Electrons at fillings 2/11, 2/7 and 1/2 of the n = 3 Landau level, in an inversion layer

Spin-polarized electrons on the infinite plane are confined to the n = 3 Landau level, with ν particles per flux quantum. Lengths are in magnetic lengths ℓ, and energies in e²/ℓ. The Coulomb law is averaged over a frozen Fang–Howard profile of density ∝ z² exp(−z/0.6). The pair potential v(r) has the transform v̂(k) = (2π/k)(8 + 5.4k + 1.08k²)/(8(1 + 0.6k)³). The level's form factor is F = 1 − (3/2)x + (3/8)x² − (1/48)x³, with x = k². We bound ε, the least interaction energy per particle less the uniform mean field, in this projected model.

Bounds are rounded outwards: lower ones and their terms down, and upper ones (the trial states' energies) up. Gaps and percentages come from the printed numbers.

The guiding centres Rⱼ have a structure factor s = ⟨|Σⱼ exp(ik·Rⱼ)|²⟩/N ≥ 0, averaged over angles and without the mean density's peak. Write x = k² and [f] = ∫s f exp(−x/2) dx. A particle has on average aₘ = 2ν − 2(−1)ᵐ + [Lₘ] ≥ 0 partners of relative angular momentum m, with Laguerre's Lₘ(x). The statistics make aₘ = 0 for even m. With U = (1 − (3/2)x + (3/8)x² − (1/48)x³)² v̂/(4π), ε = ε₀ + [U]/2, where ε₀ = −½∫U exp(−x/2) dx = −0.20169, rounded down. Since s ≥ 0, any W ≤ U has [W] ≤ [U]. A certificate is a W whose moment the constraints bound from below. Interval arithmetic proves each inequality for all x > 0.

Those are the pair constraints. For three-fermion operators O, ⟨O†O + OO†⟩ ≥ 0 gives matrix conditions on the same unknowns. T2 is for a pair with odd m and a hole with angular momentum j about it, up to some m + j. Its diagonal is aₘ/4 + [ψ] ≥ 1, where ψ = 2(i!/(i + l)!) xˡ Lᵢ⁽ˡ⁾(x)² exp(−x/2), i = min(m, j) and l = |m − j|. T1 is for three particles, up to some total angular momentum, and starts with 3a₁ + a₃ ≥ 16 − 16/(3ν).

ν = 2/11.
W = 0.0166L₀ + 0.0051L₂ + 0.003L₃ + 0.0074L₄ + 0.0065L₅ + 0.0096L₆ + 0.0034L₇ = 0.0516 − 0.1627x + 0.3389x²/2 − 0.4086x³/6 + 0.3029x⁴/24 − 0.1355x⁵/120 + 0.0334x⁶/720 − 0.0034x⁷/5040 ≤ U

x | 0.5 | 0.8 | 2 | 4 | 7 | 9.8 | 15
U | 0.04400 | 0.00023 | 0.05534 | 0.00754 | 0.1217 | 0.2177 | 1.097
W | 0.00485 | −0.00017 | 0.02788 | 0.00722 | 0.08421 | 0.2156 | 0.5048

So [W] = 0.0516 − 0.1032ν + 0.003a₃ + 0.0065a₅ + 0.0034a₇, and ε ≥ −0.20169 + 0.01641 = −0.18528.

ν = 2/7.
W = 0.01L₀ + 0.0056L₂ + 0.0008L₃ + 0.0041L₄ + 0.0029L₅ + 0.0072L₆ + 0.0021L₇ = 0.0327 − 0.1024x + 0.2137x²/2 − 0.2637x³/6 + 0.2001x⁴/24 − 0.0902x⁵/120 + 0.0219x⁶/720 − 0.0021x⁷/5040 ≤ U

x | 0.5 | 0.8 | 2 | 4.7 | 7 | 10.5 | 15
U | 0.04400 | 0.00023 | 0.05534 | 0.00029 | 0.1217 | 0.1708 | 1.097
W | 0.00322 | −0.00016 | 0.01494 | −2×10⁻⁶ | 0.09712 | 0.1674 | 0.7692

So [W] = 0.0422 − 0.0654ν + 0.0008a₃ + 0.0029a₅ + 0.0021a₇, and ε ≥ −0.20169 + 0.01175 = −0.18994.

ν = 1/2. Use T2 for m = 5 and j = 1, with ψ = (1/60)x⁴(5 − x)² exp(−x/2). The optimum with pair constraints alone violates it, with a₅/4 + [ψ] = 0.380.
W = 0.0056L₀ + 0.0041L₂ + 0.0022L₄ + 0.00065L₅ + 0.0057L₆ + 0.0013L₇ + 0.0026ψ = 0.01955 − 0.06355x + 0.1366x²/2 − 0.1748x³/6 + 0.13645x⁴/24 − 0.06215x⁵/120 + 0.0148x⁶/720 − 0.0013x⁷/5040 + 0.0026ψ ≤ U

x | 0.5 | 0.8 | 2 | 4.8 | 7 | 11.3 | 15
U | 0.04400 | 0.00023 | 0.05534 | 0.00106 | 0.1217 | 0.09115 | 1.097
W | 0.00159 | −0.00012 | 0.01055 | 0.00096 | 0.09321 | 0.08878 | 0.8311

So [W] = 0.0339 − 0.0391ν + 0.0013a₇ + 0.0026(a₅/4 + [ψ] − 1), and ε ≥ −0.20169 + 0.00717 = −0.19452.

Upper bounds come from Hartree–Fock states. Uniform occupation gives νε₀, and each density wave adds its direct energy less its exchange.

State | ν = 2/11 | ν = 2/7 | ν = 1/2
uniform occupation | −0.0366 | −0.0576 | −0.1008
stripes | −0.1550 (period 7.2) | −0.1678 (period 7.1) | −0.1811 (period 7.2)
triangular Wigner crystal | −0.1623 | −0.1600 | −0.1758
triangular crystal of 2-particle bubbles | −0.1676 | −0.1723 | −0.1720
triangular crystal of 3-particle bubbles | −0.1441 | −0.1746 | −0.1773
triangular crystal of 4-particle bubbles | −0.1077 | −0.1626 | −0.1808
triangular crystal of 5-particle bubbles | – | −0.1422 | −0.1801

Optimized lower bounds follow, first from the pair constraints up to a given m, and last with one group of them left out.

Constraints | ν = 2/11 | ν = 2/7 | ν = 1/2 | Time
s ≥ 0 alone | −0.2017 | −0.2017 | −0.2017 | –
m ≤ 1 | −0.2017 | −0.2017 | −0.2017 | 0.05 s
m ≤ 3 | −0.2017 | −0.2017 | −0.2017 | 0.06 s
m ≤ 5 | −0.2017 | −0.2017 | −0.2017 | 0.06 s
m ≤ 7 | −0.1851 | −0.1897 | −0.1952 | 0.08 s
m ≤ 11 | −0.1799 | −0.1882 | −0.1951 | 0.2 s
m ≤ 15 | −0.1799 | −0.1881 | −0.1951 | 0.3 s
m ≤ 19 | −0.1798 | −0.1881 | −0.1951 | 0.3 s
pairs and T1 to 15 | −0.1798 | −0.1881 | −0.1913 | 0.3 s
pairs and T2 to 4 | −0.1798 | −0.1881 | −0.1951 | 0.3 s
pairs and T2 to 10 | −0.1798 | −0.1858 | −0.1912 | 0.5 s
pairs and T1 to 15 and T2 to 16 | −0.1794 | −0.1854 | −0.1902 | 1.7 s
m ≤ 19 without the statistics' zeros | −0.1798 | −0.1881 | −0.1952 | –
m ≤ 19 without aₘ ≥ 0 | −0.1909 | −0.1923 | −0.1951 | –

With gaps relative to the best trial state's gain over uniform occupation:
At ν = 2/11, −0.1794 ≤ ε ≤ −0.1676 (9.0%); T1 and T2 close 3.3% of the gap that pairs leave.
At ν = 2/7, −0.1854 ≤ ε ≤ −0.1746 (9.2%); T1 and T2 close 20% of the gap that pairs leave.
At ν = 1/2, −0.1902 ≤ ε ≤ −0.1811 (11%); T1 and T2 close 35% of the gap that pairs leave.

The first amplitudes at the relaxations' optima are uncertified, and 0 means under 0.0005.

m | 1 | 3 | 5 | 7
pseudopotential Vₘ | 0.286 | 0.252 | 0.228 | 0.201
ν = 2/11: aₘ with pair constraints | 0.53 | 0 | 0 | 0
with T1 and T2 | 0.52 | 0 | 0 | 0
in the best trial state | 1.00 | 0.001 | 0.01 | 0.09
ν = 2/7: aₘ with pair constraints | 1.57 | 0 | 0 | 0
with T1 and T2 | 1.42 | 0.22 | 0 | 0
in the best trial state | 1.50 | 0.52 | 0.16 | 0.48
ν = 1/2: aₘ with pair constraints | 1.71 | 2.78 | 0.13 | 0
with T1 and T2 | 2.11 | 1.49 | 1.21 | 1.18
in the best trial state | 2.23 | 1.44 | 1.34 | 1.63